Three charges in a plane, odd under reflection: a lower bound from the local energy, built term by term

Particles 1 and 2 move in the xy plane with masses 1 and 10 and charges −1 and −1, around a fixed particle 3 of charge 4. The distances of 1 and 2 from 3 are a and b, and from each other u. Throughout, ∇² stands for Σ∇ᵢ²/mᵢ and ∇f·∇g for Σ∇ᵢf·∇ᵢg/mᵢ, summed over the moving particles. E is the lowest level with orbital angular momentum 0 whose spatial wave function is odd under y → −y. In units with ħ = 1, in which the Coulomb energy of unit charges at unit distance is 1,
  H = −∇²/2 + V, with V = −4/a − 4/b + 1/u.
A large variational calculation gives E ≈ −37.5654 (computed), and the continuum for this symmetry starts at −320/9 (the symmetry rules out s orbitals). The task is to prove a lower bound without a basis set.

The configurations are |a − b| ≤ u ≤ a + b. The cosines of the triangle's angles at 1, 2 and 3 are c₁ = (a² + u² − b²)/(2au), c₂ = (b² + u² − a²)/(2bu) and c = (a² + b² − u²)/(2ab). The Cartesian coordinates x₁, y₁, x₂, y₂ are measured from 3. The lowest state is unique and has no nodes beyond those that its symmetry forces, so it is χ times a function of a, b and u, where χ = x₁y₂ − y₁x₂. As ∇²χ = 0, ∇²(χf) = χΔf, where Δf = ∇²f + 2∇χ·∇f/χ. Then
  |∇a|² = 1, |∇b|² = 1/10, |∇u|² = 11/10, ∇a·∇b = 0, ∇a·∇u = c₁, ∇b·∇u = c₂/10, Δa = 3/a, Δb = 3/(10b), Δu = 33/(10u).

The local energy of φ = χ exp(−S) is
  W = Hφ/φ = V + ΔS/2 − |∇S|²/2.
For any state ψ of this form, integration by parts gives ⟨ψ|H − W|ψ⟩ = ∫|∇ψ − ψ∇φ/φ|²/2 ≥ 0, so E ≥ inf W (Barta's inequality). Here S must be finite inside the region. It may have cusps, but no kink across a surface, which would add a delta function to W. W is concave in the coefficients of S, so optimizing them is a convex problem with one constraint for each configuration, and only a few constraints are active. Adding a multiple of f to S changes W at the rate Δf/2 − ∇S·∇f. It can raise the best bound by at most its coefficient times the sum of these rates, weighted by the active constraints' Lagrange multipliers. Limits are for ε → 0⁺. Where W diverges, the constraint is that its leading coefficient is not negative, and the rates are those of that coefficient. The rates use the printed coefficients. Multipliers and optimized values are only computed. The multipliers add up to 1, apart from those where W diverges, and negligible ones are left out. “Proved” means that W ≥ the bound, with its denominators cleared, was verified rigorously for all configurations by Bernstein subdivision. Proved bounds are rounded down, and the gaps and their percentages come from the bounds and E as printed.

Start with S = αa + βb + γu, for which
  W = (3α − 8)/(2a) + (3β − 80)/(20b) + (33γ + 20)/(20u) − α²/2 − β²/20 − 11γ²/20 − αγc₁ − βγc₂/10.
With γ = 0, β = 26.67 and α = 2.67, E ≥ −39.13 is proved, which leaves a gap of 1.6 to the computed E.
At the optimum, the active constraints are:
  (1) a = 1/ε + 0.2, b = 0.2, u = 1/ε (particle 1 far away, in line on the same side of 3): W → −α²/2 − αγ − β²/20 + βγ/10 − 11γ²/20 + 3β/4 − 20, multiplier 1
  (2) a = 0.2 + ε, b = ε, u = 0.2 (particle 2 at 3, in line on the same side of 3): εW → 3β/20 − 4, multiplier 13
  (3) a = ε, b = 0.2 + ε, u = 0.2 (particle 1 at 3, in line on the same side of 3): εW → 3α/2 − 4, multiplier 1.8
Constraint (1) lies on a = 1/ε + ℓ, b = ℓ, u = 1/ε for some ℓ, where
  W → (3β − 80)/(20ℓ) − (α + γ)²/2 − (β − γ)²/20.

Each new term comes from a scan of simple ones, with constants sized from the variational wave function. Every candidate in turn is added, with all the coefficients roughly optimized, and one is picked by how much of the gap it closes, with a penalty for a long Δf. The other candidates shown are sampled afterwards, favouring those that gain, but leaving out any that beat it or nearly tie. Pairs of the candidates shown are tried too, though some may be skipped. A pair is kept only if it looks clearly better than those tried that include the term picked and have no tiny coefficient. The search also tries dropping a term that it added earlier, or changing any constant in it. These tries are reported only when they are adopted.

Round 1. About 170 candidates are tried for a term δf, including these:
  f = ln(0.5 + u²), Δf = 44/(5(0.5 + u²)) − 22u²/(5(0.5 + u²)²).
  f = a²/(0.5 + a + b + u), Δf = 8/(0.5 + a + b + u) − 3a²/(10b(0.5 + a + b + u)²) − 33a²/(10u(0.5 + a + b + u)²) − a(7 + 4c₁)/(0.5 + a + b + u)² + 2a²(11 + 10c₁ + c₂)/(5(0.5 + a + b + u)³).
  f = a²/(b + u), Δf = 8/(b + u) − 3a²/(10b(b + u)²) − 33a²/(10u(b + u)²) − 4ac₁/(b + u)² + 2a²(6 + c₂)/(5(b + u)³).
  f = ab/(a + b + u), Δf = 3a/(10b(a + b + u)) + 3b/(a(a + b + u)) − a(5 + 2c₂)/(10(a + b + u)²) − 33ab/(10u(a + b + u)²) − b(5 + 2c₁)/(a + b + u)² + 2ab(11 + 10c₁ + c₂)/(5(a + b + u)³).
With all the coefficients optimized again:
  f | rates at (1), (2), (3) | weighted sum | best δ | bound
  ln(0.5 + u²) | 0, 0, 0 | 0 | no gain (meaning under about 1% of what is left to gain)
  a²/(0.5 + a + b + u) | −1.5, −0.0074, 0 | −1.6 | no gain
  a²/(b + u) | −3.4, −0.15, 0 | −5.4 | −0.30 | −38.34
  ab/(a + b + u) | −0.96, 0.075, 0.75 | 1.4 | 1.5 | −38.05
Keep ab/(a + b + u), so that S = αa + βb + γu + δab/(a + b + u).
With δ = 1.5, γ = 0, β = 25.92 and α = 2.24, E ≥ −38.08 is proved, which leaves a gap of 0.51.
At the optimum, the active constraints are:
  (1) a = 2/ε, b = 1/ε, u = 1/ε (both far away, in line on the same side of 3): W → −α²/2 − αγ − β²/20 + βγ/10 − βδ/20 − 11γ²/20 + γδ/20 − δ²/80, multiplier 0.62
  (2) a = 1/ε², b = 1/ε, u = 1/ε² + 1/ε (both far away, in line on opposite sides of 3): W → −α²/2 − αγ − β²/20 − βγ/10 − βδ/20 − 11γ²/20 − γδ/20 − δ²/80, multiplier 0.38
  (3) a = 1/ε + ε, b = ε, u = 1/ε (particle 2 at 3, particle 1 far away, in line on the same side of 3): εW → 3β/20 + 3δ/40 − 4, multiplier 15
  (4) a = ε, b = 0.55ε, u = 1.55ε (both at 3, in line on opposite sides of 3): the coefficient of 1/ε in W, multiplier 1.5

Round 2. About 170 candidates are tried for a term ηf, including these:
  f = ln(1 + a), Δf = 3/(a(1 + a)) − 1/(1 + a)².
  f = (b − u)³/(3 + a)², Δf = 9(b − u)²/(10b(3 + a)²) − 99(b − u)²/(10u(3 + a)²) + 6(6 − c₂)(b − u)/(5(3 + a)²) − 6(b − u)³/(a(3 + a)³) + 12c₁(b − u)²/(3 + a)³ + 6(b − u)³/(3 + a)⁴.
  f = (b − u)²/(0.3 + a), Δf = 3(b − u)/(5b(0.3 + a)) − 33(b − u)/(5u(0.3 + a)) + 2(6 − c₂)/(5(0.3 + a)) − 3(b − u)²/(a(0.3 + a)²) + 4c₁(b − u)/(0.3 + a)² + 2(b − u)²/(0.3 + a)³.
  f = ln(0.5 + a + b + u), Δf = 3/(a(0.5 + a + b + u)) + 3/(10b(0.5 + a + b + u)) + 33/(10u(0.5 + a + b + u)) − (11 + 10c₁ + c₂)/(5(0.5 + a + b + u)²).
  f = ln(0.3 + b + u), Δf = 3/(10b(0.3 + b + u)) + 33/(10u(0.3 + b + u)) − (6 + c₂)/(5(0.3 + b + u)²).
  f = 1/(1 + b + u), Δf = −3/(10b(1 + b + u)²) − 33/(10u(1 + b + u)²) + 2(6 + c₂)/(5(1 + b + u)³).
  f = u², Δf = 44/5. It makes ε²W → −11η²/5 at a = 0.2, b = 1/ε + 0.2, u = 1/ε, so η = 0.
With all the coefficients optimized again:
  f | rates at (1), (2), (3), (4) | weighted sum | best η | bound
  ln(1 + a) | 0, 0, 0, 1.5 | 2.3 | 0.33 | −37.69
  (b − u)³/(3 + a)² | 0, 2.2, 0.45, 0 | 7.6 | no gain
  (b − u)²/(0.3 + a) | 0, −2.2, −0.3, 0 | −5.3 | no gain
  ln(0.5 + a + b + u) | 0, 0, 0, 5.7 | 8.6 | 0.080 | −37.77
  ln(0.3 + b + u) | 0, 0, 0, 4.5 | 6.8 | 0.060 | −37.83
  1/(1 + b + u) | 0, 0, 0, −1.3 | −2.0 | −0.17 | −37.83
Keep ln(1 + a), so that S = αa + βb + γu + δab/(a + b + u) + η ln(1 + a).
With η = 0.33, δ = 1.2, γ = −0.02, β = 26.09 and α = 1.93, E ≥ −37.698 is proved, which leaves a gap of 0.13.
At the optimum, the active constraints are:
  (1) a = 0.558, b = 0.039, u = 0.597 (in line on opposite sides of 3): multiplier 0.49
  (2) a = 1.39, b = 0.09, u = 1.3 (in line on the same side of 3): multiplier 0.46
  (3) a = 0.7, b = 1/ε + 0.7, u = 1/ε (particle 2 far away, in line on the same side of 3): multiplier 0.04
  (4) a = 0.08, b = 0.06, u = 0.14 (in line on opposite sides of 3): multiplier 0.01
Constraint (3) lies on a = ℓ, b = 1/ε + ℓ, u = 1/ε for some ℓ, where
  W → (6α + 3δ − 16)/(4ℓ) − (β + γ)²/20 + 3η/(2ℓ(1 + ℓ)) − η/(2(1 + ℓ)²) − (α − γ + 0.5δ + η/(1 + ℓ))²/2.

Round 3. About 160 candidates are tried for a term ζf, including these:
  f = (u − a)/(0.03 + b), Δf = −3/(a(0.03 + b)) + 33/(10u(0.03 + b)) − 3(u − a)/(10b(0.03 + b)²) − c₂/(5(0.03 + b)²) + (u − a)/(5(0.03 + b)³).
  f = (b − u)/(1 + b + u), Δf = 3/(10b(1 + b + u)) − 33/(10u(1 + b + u)) − 3(b − u)/(10b(1 + b + u)²) − 33(b − u)/(10u(1 + b + u)²) + 2/(1 + b + u)² + 2(6 + c₂)(b − u)/(5(1 + b + u)³).
  f = ln(3 + a² + b²), Δf = 44/(5(3 + a² + b²)) − 4a²/(3 + a² + b²)² − 2b²/(5(3 + a² + b²)²).
  f = ln(3 + b² + u²), Δf = 2(72 + a² + 22b² + 12u²)/(5(3 + b² + u²)²).
  f = ln(0.3 + a), Δf = 3/(a(0.3 + a)) − 1/(0.3 + a)².
  f = ab/(3 + a + b)², Δf = 3a/(10b(3 + a + b)²) + 3b/(a(3 + a + b)²) − a/(3 + a + b)³ − 10b/(3 + a + b)³ + 33ab/(5(3 + a + b)⁴).
  f = (u − a)²/(5 + a + u), Δf = −6(u − a)/(a(5 + a + u)) + 33(u − a)/(5u(5 + a + u)) + (21 − 20c₁)/(5(5 + a + u)) − 3(u − a)²/(a(5 + a + u)²) − 33(u − a)²/(10u(5 + a + u)²) − 2(u − a)/(5(5 + a + u)²) + (21 + 20c₁)(u − a)²/(5(5 + a + u)³).
With all the coefficients optimized again:
  f | rates at (1), (2), (3), (4) | weighted sum | best ζ | bound
  (u − a)/(0.03 + b) | −56, 19, 0, −110 | −20 | −0.0011 | −37.685
  (b − u)/(1 + b + u) | 2.0, −0.94, 0, −4.8 | 0.50 | 0.052 | −37.679
  ln(3 + a² + b²) | 0.493, −0.518, 0, 1.23 | 0.016 | 0.093 | −37.694
  ln(3 + b² + u²) | −0.40, 1.1, 0, 1.0 | 0.32 | 0.18 | −37.657
  ln(0.3 + a) | −0.0221, −0.748, −1.10, 39.8 | −0.00091 | no gain
  ab/(3 + a + b)² | 0.048, −0.072, 0, 0.090 | −0.0087 | −1.0 | −37.690
  (u − a)²/(5 + a + u) | −0.017, −0.054, 1.9, −0.20 | 0.041 | no gain
Keep ln(3 + b² + u²), so that S = αa + βb + γu + δab/(a + b + u) + η ln(1 + a) + ζ ln(3 + b² + u²).
With ζ = 0.18, η = 0.5, δ = 1.3, γ = −0.103, β = 26.05 and α = 1.803, E ≥ −37.659 is proved, which leaves a gap of 0.094.

So far, S = 1.803a + 26.05b − 0.103u + 1.3ab/(a + b + u) + 0.5 ln(1 + a) + 0.18 ln(3 + b² + u²)
gives E ≥ −37.659. The gap is 6.0% of the first one, and 4.7% of the binding energy. Optimized, all the terms give −37.657, and leaving out one that was added earlier would give:
  without ab/(a + b + u): −39.11
  without ln(1 + a): −38.05

The search went further. Those steps are left out, as each gained little or was not proved, but they did lead to a better bound. The best one proved is E ≥ −37.638, which leaves a gap of 0.073, and comes from
  S = 1.88a + 26.014b − 0.037u + 1.3ab/(a + b + u) + 0.4 ln(1 + a) + 0.2 ln(3 + b² + u²) − 0.04 ln(0.5 + a²) − 0.04u²/(a + b).